A strict-correlation bound on the ground state of three electrons hopping on 12 sites of a square lattice

A finite lattice model has three spin-polarized electrons, at most one per site. The sites are A (2,0), B (3,0), C (1,1), D (2,1), E (3,1), F (0,2), G (1,2), H (2,2), J (3,2), K (4,2), L (1,3), M (2,3):

      A B
    C D E
  F G H J K
    L M

The Coulomb pair energy 36/r is rounded to w = 36, 25, 18, 16, 13, 12, 11, 10, 9 at squared distances r² = 1, 2, 4, 5, 8, 9, 10, 13, 16. An attraction −w to each of B, E and G (−50 on the site itself) gives the rounded site energies v = A −77, B −99, C −70, D −86, E −102, F −57, G −79, H −77, J −72, K −53, L −59, M −52. With n_i counting the particles on site i, the Hamiltonian is Ĥ = T + Σ v_i n_i + W, where W is the total repulsion and T hops with amplitude −t = −3 along the bonds AB, AD, BE, CD, CG, DE, DH, EJ, FG, GH, GL, HJ, HM, JK, LM. E₀ is its lowest eigenvalue.

Bounds are rounded outwards (lower ones down, upper ones up). Gaps come from the printed numbers.

The pair energies are
   B  C  D  E  F  G  H  J  K  L  M
A 36 25 36 25 13 16 18 16 13 11 12
B    16 25 36 10 13 16 18 16 10 11
C       36 18 25 36 25 16 11 18 16
D          36 16 25 36 25 16 16 18
E             11 16 25 36 25 13 16
F                36 18 12  9 25 16
G                   36 18 12 36 25
H                      36 18 25 36
J                         36 16 25
K                            11 16
L                               36

Upper bounds. Without hopping, the best configuration (list of occupied sites) is BEG, with repulsion 36 + 13 + 16 = 65 and site energy −280, so E₀ ≤ −215. A trial vector from diagonalizing 220 states gives E₀ ≤ −219.161, with ⟨n⟩ = A 0.04, B 0.96, C 0.03, D 0.04, E 0.92, F 0.03, G 0.87, H 0.04, J 0.04, K 0.0006, L 0.03, M 0.002. Gaps are relative to the 4.161 that hopping gains.

Lower bounds. For any potential u, Ĥ = (T + Σ (v_i + u_i) n_i) + (W − Σ u_i n_i). The first part describes free fermions, and is at least the sum of its lowest filled levels, which are rounded down here. The second is classical, and is at least its minimum over the 220 configurations.
1. Take u = 0. The filled levels sum to −104.581 − 97.694 − 87.830 = −290.105. The classical minimum is 35, at AFK (tied with AKL and BFK). So E₀ ≥ −255.105 (gap 864%).
2. Take u = −v, which leaves bare hopping. The filled levels sum to −8.717 − 5.810 − 3.970 = −18.497. The classical minimum is 65 − 280 = −215, at BEG. So E₀ ≥ −233.497 (gap 345%).
3. Take the mean field of the trial occupations, Σ_{j≠i} w_ij ⟨n_j⟩, rounded and shifted: u = (42, 15, 35, 51, 21, 21, 0, 41, 37, 19, 23, 19). The filled levels sum to −86.092 − 79.829 − 79.483 = −245.404. The classical minimum is 41 − 100 = −59, at AFJ (tied with AJL). So E₀ ≥ −304.404 (gap 2049%).
4. Maximize over u, which is Kohn–Sham theory with the strictly correlated functional, and round: u = (14, 23, 11, 28, 33, 0, 9, 21, 16, 6, 0, 3). The filled levels sum to −77.845 − 72.665 − 69.332 = −219.842. The classical minimum is 68 − 68 = 0, at AEH (tied with 10 others). So E₀ ≥ −219.842 (gap 16%).

Before u is rounded, mixtures of the free ground states and of the classical minima share one density, A 0.04, B 0.96, C 0.05, D 0.07, E 0.87, F 0.03, G 0.83, H 0.05, J 0.05, K 0.0008, L 0.05, M 0.003 (uncertified). The determinant of the filled levels is itself a trial state, with energy at most −218.7. The gap of 0.681 has two sources: the trial vector lies 0.191 above step 4's sum of levels and 0.490 above its classical minimum. Eight of the vector's likeliest configurations are
configuration | repulsion W | Σu | W − Σu above its minimum | probability
BEG | 36 + 13 + 16 = 65 | 65 | 0 | 0.766
BGJ | 13 + 18 + 18 = 49 | 48 | 1 | 0.035
BDG | 25 + 13 + 25 = 63 | 60 | 3 | 0.033
BEH | 36 + 16 + 25 = 77 | 77 | 0 | 0.031
AEG | 25 + 16 + 16 = 57 | 56 | 1 | 0.030
BEL | 36 + 10 + 13 = 59 | 56 | 3 | 0.029
BCE | 16 + 36 + 18 = 70 | 67 | 3 | 0.028
BEF | 36 + 10 + 11 = 57 | 56 | 1 | 0.026

Changing the hopping, with u optimized anew and each gap relative to that hopping's gain:
t | E₀ ≥, with u = 0 | E₀ ≥, best u | E₀ ≤ | gap
1 | −252.4 | −215.567 | −215.495 | 15%
2 | −253.5 | −217.227 | −216.926 | 16%
3 | −255.2 | −219.842 | −219.161 | 16%
8 | −270.3 | −240.83 | −237.72 | 14%
20 | −328.4 | −307.20 | −300.46 | 7.9%
80 | −689.6 | −670.61 | −662.54 | 1.8%